Both bounds from the moments of r₁₂: Ca¹⁸⁺

In the 3D continuum, two particles around a fixed centre have, in scaled units of 400 hartrees,
H = p₁²/2 + p₂²/2 − 1/r₁ − 1/r₂ + V, with V = 1/(20r₁₂).
Bound the lowest energy E.

Final and intermediate bounds are rounded outwards (lower ones down, upper ones up), with their terms rounded in the safe direction and Δ down. Gaps come from the printed bounds.

1. The bare state. Without V the ground state is φ = exp(−r₁ − r₂), at −1, and the next level is 3/8 higher. That alone gives E ≥ −1. Convolving the two clouds gives u = r₁₂ the density (u²/2 + u³ + 2u⁴/3)e^(−2u), so
⟨1/u⟩ = 5/8, ⟨u⟩ = 35/16, ⟨u²⟩ = 6, ⟨u³⟩ = 315/16, ⟨u⁴⟩ = 75, ⟨u⁵⟩ = 10395/32.

2. Lower bounds. For any f(u), write ⟨f⟩φ as fφ plus a part orthogonal to φ. A state's overlap with the first is limited by its ⟨V⟩, and with the second by its excitation energy, through Cauchy–Schwarz. So E ≥ −1 + Δ whenever 0 < Δ < 3/8 and ⟨f⟩²/Δ ≥ ⟨f²/V⟩ + Var f/(3/8 − Δ).
f = 1 is Bazley's choice: ⟨1/V⟩ ≤ 43.75 allows Δ = 0.02285, so E ≥ −0.97715.
f = 1 − 0.18u: f² = 1 − 0.36u + 0.0324u², ⟨f⟩ ≥ 0.60625, ⟨f²/V⟩ ≤ 13.308 and Var f ≤ 0.03937. As 0.60625²/0.02738 ≥ 13.308 + 0.03937/(3/8 − 0.02738), E ≥ −0.97262.
f = 1 − 0.36u + 0.037u²: f² = 1 − 0.72u + 0.2036u² − 0.02664u³ + 0.001369u⁴, ⟨f⟩ ≥ 0.4345, ⟨f²/V⟩ ≤ 6.4518 and Var f ≤ 0.03601. As 0.4345²/0.02879 ≥ 6.4518 + 0.03601/(3/8 − 0.02879), E ≥ −0.97121.

3. Upper bounds. The trial state g(u)φ lies ⟨g′² + Vg²⟩/⟨g²⟩ above −1.
g = 1: E ≤ −1 + 0.03125 = −0.96875.
g = 1 + 0.02u: g² = 1 + 0.04u + 0.0004u² and g′² = 0.0004, so E ≤ −1 + (0.0004 + 0.033294)/1.0899 ≤ −0.96908.
A quadratic term would gain less than 0.00005 (uncertified).

4. A local energy, for comparison. With ρ² = r₁² + r₂², ψ = φ·e^(0.0141ρ) has Hψ/ψ = −1 − 0.0141²/2 + 0.0141(r₁ + r₂)/ρ − 0.03525/ρ + V. Since ρ ≤ r₁ + r₂ and r₁₂ ≤ √2·ρ, E ≥ −1 − 0.0141²/2 + 0.0141 ≥ −0.98600.

Result: −0.97121 ≤ E ≤ −0.96908. Relative to the trial energy's rise above step 1, 0.03092, the gaps are 26.1% (constant f), 11.4% (linear f), 6.9% (quadratic f) and 54.7% (local energy). A large basis gives −0.96914 (uncertified), 0.00207 above the lower bound and 0.00006 below the upper.